Which of P, Q, G, T1 and T2 are needed: one C–C π bond and two C–C σ bonds of the molecule C=C=C1CC1

The molecule C₅H₆ (SMILES C=C=C1CC1, with its heavy atoms numbered from the left). Bond lengths in Å: C2–C3 1.28; C3–C4, C3–C5 1.48. We keep 6 electrons in 6 localized RHF/6-31G orbitals, and freeze the other 30. Filled in the mean field: 1 = σ(C3–C4), 2 = σ(C3–C5), 3 = π(C2–C3). Empty: 4 = π*(C2–C3), 5 = σ*(C3–C4), 6 = σ*(C3–C5).

H = Σ h_pq E_pq + ½ Σ (pq|rs)(E_pq E_rs − δ_qr E_ps), where E_pq = a_p†a_q + b_p†b_q, and a and b annihilate up and down electrons. Our bounds are for this finite model, defined by these rounded integrals, with h_pq = h_qp, (pq|rs) = (qp|rs) = (rs|pq) and all others zero. Repulsion integrals under 10 were replaced by their mean field. All energies are in millihartree.
h11 = −2913, h22 = −2913, h33 = −2328, h44 = −1988, h55 = −2023, h66 = −2023, h12 = −264, h15 = −307, h16 = −59, h25 = −59, h26 = −307, h34 = 389, h56 = −24
(11|11) = 652, (11|22) = 419, (11|33) = 374, (11|44) = 389, (11|55) = 615, (11|66) = 427, (22|22) = 652, (22|33) = 374, (22|44) = 389, (22|55) = 427, (22|66) = 615, (33|33) = 467, (33|44) = 480, (33|55) = 372, (33|66) = 372, (44|44) = 519, (44|55) = 391, (44|66) = 391, (55|55) = 626, (55|66) = 439, (66|66) = 626
(12|12) = 20, (13|13) = 18, (14|14) = 19, (15|15) = 151, (16|16) = 16, (23|23) = 18, (24|24) = 19, (25|25) = 16, (26|26) = 151, (34|34) = 139, (35|35) = 13, (36|36) = 13, (45|45) = 19, (46|46) = 19, (56|56) = 19
(11|12) = 30, (11|15) = 16, (11|16) = 30, (11|25) = 14, (11|26) = 74, (11|34) = −106, (11|56) = 21, (22|12) = 30, (22|15) = 74, (22|16) = 14, (22|25) = 30, (22|26) = 16, (22|34) = −106, (22|56) = 21, (33|15) = 86, (33|26) = 86, (44|15) = 92, (44|26) = 92, (55|12) = 28, (55|16) = 26, (55|25) = 14, (55|26) = 80, (55|34) = −108, (55|56) = 21, (66|12) = 28, (66|15) = 80, (66|16) = 14, (66|25) = 26, (66|34) = −108, (66|56) = 21
(12|16) = 15, (12|25) = 15, (12|34) = −14, (12|56) = 16, (13|14) = −17, (13|35) = 14, (13|45) = −17, (14|35) = −14, (14|45) = 18, (14|46) = 10, (15|26) = 55, (15|34) = −36, (16|25) = 13, (16|34) = −11, (16|56) = 15, (23|24) = −17, (23|36) = 14, (23|46) = −17, (24|36) = −14, (24|45) = 10, (24|46) = 18, (25|34) = −11, (25|56) = 15, (26|34) = −36, (34|56) = −16, (35|45) = −15, (36|46) = −15, (45|46) = 11

We want the energy E of the lowest singlet to within 3. In which order should the standard conditions be added, and which make others redundant? The variational 2-RDM (two-electron reduced density matrix) lower bound, or bootstrap, is a semidefinite program. Its unknowns are the one- and two-body moments (expectation values), and it minimizes ⟨H⟩ under conditions that the true state meets. The moments that it finds, the minimizer, need not be those of any state. They can be taken real, and averaged over spin rotations and the changes of orbitals' signs that leave H unchanged. They obey the sum rules ⟨N⟩ = 6, ⟨E_pq N⟩ = 6⟨E_pq⟩ and ⟨S²⟩ = 0, with ⟨b_p†a_q S₊⟩ = 0 since S₊ = Σ a_p†b_p annihilates a singlet. The usual conditions are ⟨O†O⟩ ≥ 0 for every O that removes two electrons (the P condition), adds two (Q) or moves one (G), and each splits into a singlet and a triplet block by the spin of O. We start with P alone. We leave aside doublet T2, which is by far the largest block. At each step we try several further conditions, and keep the cheapest that meets the target, or else the cheapest that gains at least half as much as the best.

For orbital 1, say, α1 = a1†a1, β1 = b1†b1, α1′ = 1 − α1, n1 = E11, m1 = 2 − n1, S1 is its spin, and z1 projects on zero occupation. A configuration lists the number of electrons in each orbital. The upper bound comes from a truncated configuration-interaction (CI) trial state, here multireference CISD (up to two electrons moved from 222000 or 220200), at −10037.490. Its main configurations, with their weights rounded down, are 222000 95.7%, 220200 2.3%, 022020 0.65%, 202002 0.65%, 112011 0.19%, 121110 0.14%. We build several such states with the help of full CI, which is affordable here, and pick one with a small error. Full CI also guides the search, by showing how much is left to gain. Numbers are computed in floating point unless they are called proved. Proved bounds are rounded outwards. Unproved energies and gains can be off by 1 in their last digit, as we round them so that they add up. Working uses the printed numbers, an expectation value given without working uses the unrounded moments, and a 0 may be a small number rounded.

Step 1. P alone gives −11367.339, which leaves a gap of 1329.849. We show a few of the moments, rounded, in units of 10⁻³. We mostly pick ones that differ a lot from the trial state's, or that a test below depends on.
moment | meaning | trial state | minimizer
m3 | holes in π(C2–C3) | 51 | 2000
z1 | σ(C3–C4) empty | 7 | −1944
z2 | σ(C3–C5) empty | 7 | −1944
m1m2 | holes in σ(C3–C4) times holes in σ(C3–C5) | 2 | 6931
S1·S2 | spin correlation of σ(C3–C4) and σ(C3–C5) | −1 | −2206
E51 | an electron from σ(C3–C4) to σ*(C3–C4) | −2 | −77
E51E62 | electrons from σ(C3–C4) to σ*(C3–C4) and from σ(C3–C5) to σ*(C3–C5) | −78 | −1973
Against the trial state, the minimizer changes the terms of H that move no electrons by −1221.06. Among the others, it saves most on moving two electrons from σ(C3–C4) and σ(C3–C5) to σ*(C3–C4) and σ*(C3–C5) (−198.30).
With K = n4 + n5 + n6 electrons excited, ⟨K(K − 1)⟩/⟨K⟩ would be 1 for double excitations alone. It is 1.04 in the trial state and 4.75 in the minimizer, whose excitations come in larger bunches.

To find the numbered tests, we scan thousands of simple inequalities at the minimizer, and pick a few that it breaks, favouring short ones with a large estimated gain.

(1) X = α2′ − α1′ − β1′ takes integer values, so X(X − 1) ≥ 0.
⟨½X(X − 1)⟩ = ⟨α1′ + β1′ + α1′β1′ − α1′α2′ − β1′α2′⟩ = −472 + (−472) + (−1944) − 997 − 2468 = −6353, which is impossible. The trial state gives 23.4.

Erdahl's T1 condition is ⟨O†O + OO†⟩ ≥ 0 for any sum O of products of three annihilators. The three-body terms cancel. T2 is like T1, but for products of a creator followed by two annihilators. Doublet or quartet limits O to that spin.
A condition's cost is its number of Lagrange multipliers: one for an equation or inequality, and r(r + 1)/2 for each spin block with r rows, which makes 2034 for P, Q and G. Its least eigenvalue is that of its matrix at the current minimizer, in the moments' units, with a row for each distinct product of operators. Its gain is the rise in the bound when we add it and solve again.
condition | cost | least eigenvalue | gain
singlet Q | 231 | −1946 | 1172.773
triplet Q | 120 | −500 | 641.990
singlet G | 666 | −5893 | 1311.967
triplet G | 666 | −2946 | 1223.473
doublet T1 | 2485 | −1973 | 1275.443
quartet T1 | 210 | −500 | 620.999
quartet T2 | 4095 | −2946 | 1273.774
We keep singlet Q, and the gap falls to 157.076.

Step 2.
moment | meaning | trial state | minimizer
m3 | holes in π(C2–C3) | 51 | 137
n4 | electrons in π*(C2–C3) | 52 | 137
E12E43 | electrons from σ(C3–C5) to σ(C3–C4) and from π(C2–C3) to π*(C2–C3) | 0 | 626
E42E13 | electrons from σ(C3–C5) to π*(C2–C3) and from π(C2–C3) to σ(C3–C4) | 0 | −631
E51E62 | electrons from σ(C3–C4) to σ*(C3–C4) and from σ(C3–C5) to σ*(C3–C5) | −78 | −738
⟨K(K − 1)⟩/⟨K⟩ is 3.31, against 1.04 in the trial state.

(2) This tests the amplitude for moving two electrons from σ(C3–C5) and π(C2–C3) to σ(C3–C4) and π*(C2–C3) with the T2 operators u = a3†a1a4 and v = α4a2, writing (u,v) for ⟨u†v + vu†⟩.
(u,u) = ⟨α1α3′α4 + α1′α3α4′⟩ = ⟨α1′ − α1′α3′ − α1′α4 + α3′α4⟩ = 40 − 26 − 21 + 68 = 61
(v,v) = ⟨α2α4 + α2′α4⟩ = ⟨α4⟩ = 68
(u,v) = ⟨a1†a4†a3a2⟩ = 209
For O = 3u − 2v, (O,O) = 9(61) + 4(68) − 12(209) = −1687, which is impossible. The trial state gives 400.

(3) This tests the amplitude for moving two electrons from σ(C3–C5) and π(C2–C3) to σ(C3–C4) and π*(C2–C3) with the T1 operators u = a1b4a5, v = a2b3a5 and w = b2a3a5.
(u,u) = ⟨α1β4α5 + α1′β4′α5′⟩ = ⟨α1′ − α1′β4 − α1′α5 + β4α5⟩ = 40 − 30 − 33 + 24 = 1
(v,v) = ⟨α2β3α5 + α2′β3′α5′⟩ = ⟨α5 + α2′β3′ − α2′α5 − β3′α5⟩ = 40 + 27 − 38 − 32 = −3, which is already impossible
(w,w) = ⟨β2α3α5 + β2′α3′α5′⟩ = ⟨α5 + β2′α3′ − β2′α5 − α3′α5⟩ = 40 + 27 − 36 − 26 = 5
(u,v) = ⟨a1†b4†b3a2⟩ = 103
(u,w) = ⟨−a1†b4†b2a3⟩ = 106
(v,w) = ⟨−a2†b3†b2a3⟩ = 0
For O = u − v − w, (O,O) = 1 + (−3) + 5 − 2(103) − 2(106) + 2(0) = −415, which is impossible. The trial state gives 16.3.

condition | cost | least eigenvalue | gain
triplet Q | 120 | −204 | 45.417
singlet G | 666 | −646 | 144.679
triplet G | 666 | −127 | 50.708
doublet T1 | 2485 | −322 | 137.314
quartet T1 | 210 | −222 | 73.640
quartet T2 | 4095 | −366 | 140.152
We keep quartet T1, and the gap falls to 83.436.

Step 3.
moment | meaning | trial state | minimizer
z1 | σ(C3–C4) empty | 7 | 34
z2 | σ(C3–C5) empty | 7 | 34
m1n6 | holes in σ(C3–C4) times electrons in σ*(C3–C5) | 3 | 85
m2n5 | holes in σ(C3–C5) times electrons in σ*(C3–C4) | 3 | 85
E51E62 | electrons from σ(C3–C4) to σ*(C3–C4) and from σ(C3–C5) to σ*(C3–C5) | −78 | −539
⟨K(K − 1)⟩/⟨K⟩ is 3.63, against 1.04 in the trial state.

(4) X = β1′ + β2′ − α1′ − α2′ takes integer values, so X(X − 1) ≥ 0.
⟨½X(X − 1)⟩ = ⟨α1′ + α2′ − α1′β1′ + α1′α2′ − β1′α2′ − α1′β2′ + β1′β2′ − α2′β2′⟩ = 27 + 27 − 34 + 18 − 20 − 20 + 18 − 34 = −18, which is impossible. The trial state gives 2.3.

(5) This tests the amplitude for moving two electrons from σ(C3–C4) and σ(C3–C5) to σ*(C3–C4) and σ*(C3–C5) with the T2 operators u = b6†a5a6, v = b2†a2a5 and w = b6†a1a2.
(u,u) = ⟨α5α6β6′ + α5′α6′β6⟩ = ⟨β6 + α5α6 − α5β6 − α6β6⟩ = 27 + 18 − 20 − 34 = −9, which is already impossible
(v,v) = ⟨α2β2′α5 + α2′β2α5′⟩ = ⟨α2′ − α2′β2′ − α2′α5 + β2′α5⟩ = 27 − 34 − 20 + 23 = −4, which is already impossible
(w,w) = ⟨α1α2β6′ + α1′α2′β6⟩ = ⟨1 − α1′ − α2′ − β6 + α1′α2′ + α1′β6 + α2′β6⟩ = 1000 − 27 − 27 − 27 + 18 + 23 + 25 = 985
(u,v) = ⟨a2†b6†b2a6⟩ = −1
(u,w) = ⟨a5†a6†a2a1⟩ = −130
(v,w) = ⟨a5†b6†b2a1⟩ = −140
For O = 6u + 5v + w, (O,O) = 36(−9) + 25(−4) + 985 + 60(−1) + 12(−130) + 10(−140) = −2459, which is impossible. The trial state gives 716.

condition | cost | least eigenvalue | gain
triplet Q | 120 | 0 | 0.000
singlet G | 666 | −249 | 71.337
triplet G | 666 | −22 | 11.766
doublet T1 | 2485 | −59 | 63.674
quartet T2 | 4095 | −75 | 66.513
The last addition has cut the gain of triplet Q from 45.417 to 0.000. We keep singlet G, and the gap falls to 12.099.

Step 4. The unit is now 10⁻⁴.
moment | meaning | trial state | minimizer
m2n4 | holes in σ(C3–C5) times electrons in π*(C2–C3) | 28 | 405
m3n5 | holes in π(C2–C3) times electrons in σ*(C3–C4) | 26 | 405
m3n6 | holes in π(C2–C3) times electrons in σ*(C3–C5) | 26 | 405
n4n5 | electrons in π*(C2–C3) times electrons in σ*(C3–C4) | 24 | 396
E51² | a pair from σ(C3–C4) to σ*(C3–C4) | −1619 | −2083
Against the trial state, the minimizer changes the terms of H that move no electrons by +12.94. Among the others, it saves most on moving a pair from σ(C3–C4) to σ*(C3–C4) (−7.00), then a pair from σ(C3–C5) to σ*(C3–C5) (−7.00), then two electrons from σ(C3–C4) and π(C2–C3) to π*(C2–C3) and σ*(C3–C4) (−3.56).
⟨K(K − 1)⟩/⟨K⟩ is 3.05, against 1.04 in the trial state.

(6) This tests the amplitude for moving two electrons from σ(C3–C5) and π(C2–C3) to π*(C2–C3) and σ*(C3–C5) with the T1 operators u = b2a3a4 and v = a4b4a6.
(u,u) = ⟨β2α3α4 + β2′α3′α4′⟩ = ⟨α4 + β2′α3′ − β2′α4 − α3′α4⟩ = 255 + 103 − 107 − 255 = −4, which is already impossible
(v,v) = ⟨α4β4α6 + α4′β4′α6′⟩ = ⟨1 − α4 − β4 − α6 + α4β4 + α4α6 + β4α6⟩ = 10000 − 255 − 255 − 120 + 254 + 96 + 102 = 9822
(u,v) = ⟨a6†b4†b2a3⟩ = 606
For O = 20u − v, (O,O) = 400(−4) + 9822 − 40(606) = −16018, which is impossible. The trial state gives 6827.

(7) This tests the amplitude for moving two electrons from σ(C3–C4) and π(C2–C3) to π*(C2–C3) and σ*(C3–C4) with the T2 operators u = a5†a3a4 and v = b1†a4b4.
(u,u) = ⟨α3α4α5′ + α3′α4′α5⟩ = ⟨α4 − α3′α4 + α3′α5 − α4α5⟩ = 255 − 255 + 96 − 96 = 0
(v,v) = ⟨β1′α4β4 + β1α4′β4′⟩ = ⟨1 − β1′ − α4 − β4 + β1′α4 + β1′β4 + α4β4⟩ = 10000 − 120 − 255 − 255 + 107 + 96 + 254 = 9827
(u,v) = ⟨−a5†b4†b1a3⟩ = −606
For O = 20u + v, (O,O) = 400(0) + 9827 + 40(−606) = −14413, which is impossible. The trial state gives 7298.

condition | cost | least eigenvalue | gain
triplet Q | 120 | 0 | 0.000
triplet G | 666 | −355 | 7.727
doublet T1 | 2485 | −194 | 10.111
quartet T2 | 4095 | −320 | 9.958
We keep doublet T1, and the gap falls to 1.988.

That meets the target. Have later blocks made earlier ones redundant? We try without each, as long as one of P, Q and G stays whole to keep the moments bounded.
without | cost saved | gap
singlet Q | 231 | 3.181
quartet T1 | 210 | 1.988
singlet G | 666 | 19.762
doublet T1 | 2485 | 12.099
We drop quartet T1, the most costly that the target can spare.

without | cost saved | gap
singlet Q | 231 | 3.191
singlet G | 666 | 19.762
doublet T1 | 2485 | 12.397
The target needs each of these.

T2′ extends T2 by letting each of its two squares add its own single annihilators, on any of the same orbitals, to O.
We are left with singlet P, triplet P, singlet Q, singlet G and doublet T1, which cost 3733 and leave 1.988. For comparison, P, Q and G leave 4.604, and all nine blocks leave 0.737. Adding all of T2′ to those, at a cost of 30201, would leave 0.432.

For the conditions that we kept, the Lagrange multipliers write H as a constant plus terms with nonnegative expectation values (a sum-of-squares certificate, too long to print). Rounding them and the trial state, checking in exact arithmetic and rounding the result outwards proves −10039.478 ≤ E ≤ −10037.489.
Evaluating the certificate in the trial state shows where the remaining gap is, rounded so as to add up: 0.073 in singlet P, 0.202 in singlet Q, 0.448 in singlet G and 1.265 in doublet T1. The other condition has under 0.001. Full CI gives −10037.868, so 0.378 of the gap is the trial state's own error.